Sharing out the kinetic energy in H₄³⁺ as a disphenoid

Nuclei 1,2 (charge 1) are at height z = 1.5, 1.25 from the z axis, at azimuths 0° and 180°; nuclei 3,4 (charge 1) are at height z = −1.5, 1.25 from the z axis, at azimuths 90° and 270°. They are held fixed. An electron in ℝ³, at distances r₁, …, r₄ from them, has H = −½Δ − 1/r₁ − 1/r₂ − 1/r₃ − 1/r₄ in atomic units. How well do fragments of fewer than 4 nuclei bound its ground energy E from below?

Bounds are rounded outwards (lower ones down, upper ones up). Gaps, and the percentages of them closed, come from the printed bounds.

The point group D₂d makes all 4 sites equivalent. The distances are
site | to 1 | to 2 | to 3 | to 4
1 | 0 | 2.5 | 3.48 | 3.48

If H is an average of Hamiltonians with charges on fewer sites, E is at least the average of their ground energies, since H's ground state is a trial state for each of these fragments. If each fragment's weight is shared among its images under D₂d, it's enough to match the total charge 4 on {1–4}. Single atoms do best with charge 4 each, which gives E ≥ −8. For more sites, a search with linear programs picks weights, and charges in steps of 0.25. Pairs are certified in spheroidal coordinates, larger fragments by Birman–Schwinger.

With nearest-neighbour pairs:
−½Δ − 2/r₁ − 2/r₂ (sites 2.5 apart) ≥ −2.898, weight 1
Its images average to H, so E ≥ −2.898.

With all pairs:
−½Δ − 2/r₁ − 2/r₃ (sites 3.48 apart) ≥ −2.598, weight 1
Its images average to H, so E ≥ −2.598.

With triples:
−½Δ − 1.25/r₁ − 1.25/r₂ − 1.5/r₃ (sites 2.5, 3.48, 3.48 apart) ≥ −1.916, weight 1
Its images average to H, so E ≥ −1.916.

All 4 nuclei together, with 18 Sturmian shells each, give −1.6909 ≤ E ≤ −1.6892 in 1.7 s. Gaps are measured from −1.6892.
fragments | site sets tried | lower | gap/(−E) | previous gap closed | added time
atoms | 1 | −8 | 374% | – | –
nearest-neighbour pairs | 1 | −2.898 | 72% | 81% | 50 ms
all pairs | 2 | −2.598 | 54% | 25% | 60 ms
triples | 1 | −1.916 | 13% | 75% | 4.0 s

By weight, the chosen pairs are 3.48 apart, against 3.15 over all 6 pairs. Searching again without one pair and its equivalents takes −2.598 to −2.898 for {1,3}. The pair bound lets each fragment choose its own state, with these uncertified moments:
state | ⟨−½Δ⟩ | ⟨1/r⟩ at 1–4
{1,3}, charges 2, 2 | 1.90 | 1.12
all 4 | 0.44 | 0.533
On average they pay 1.90 of kinetic energy for 4.50 of attraction, where the real state pays 0.44 for 2.1.

The nuclei repel by at least 1.948, so the −1.916 from triples, unlike the atoms' bound, puts this geometry above −0.5, the energy of hydrogen and 3 distant bare nuclei.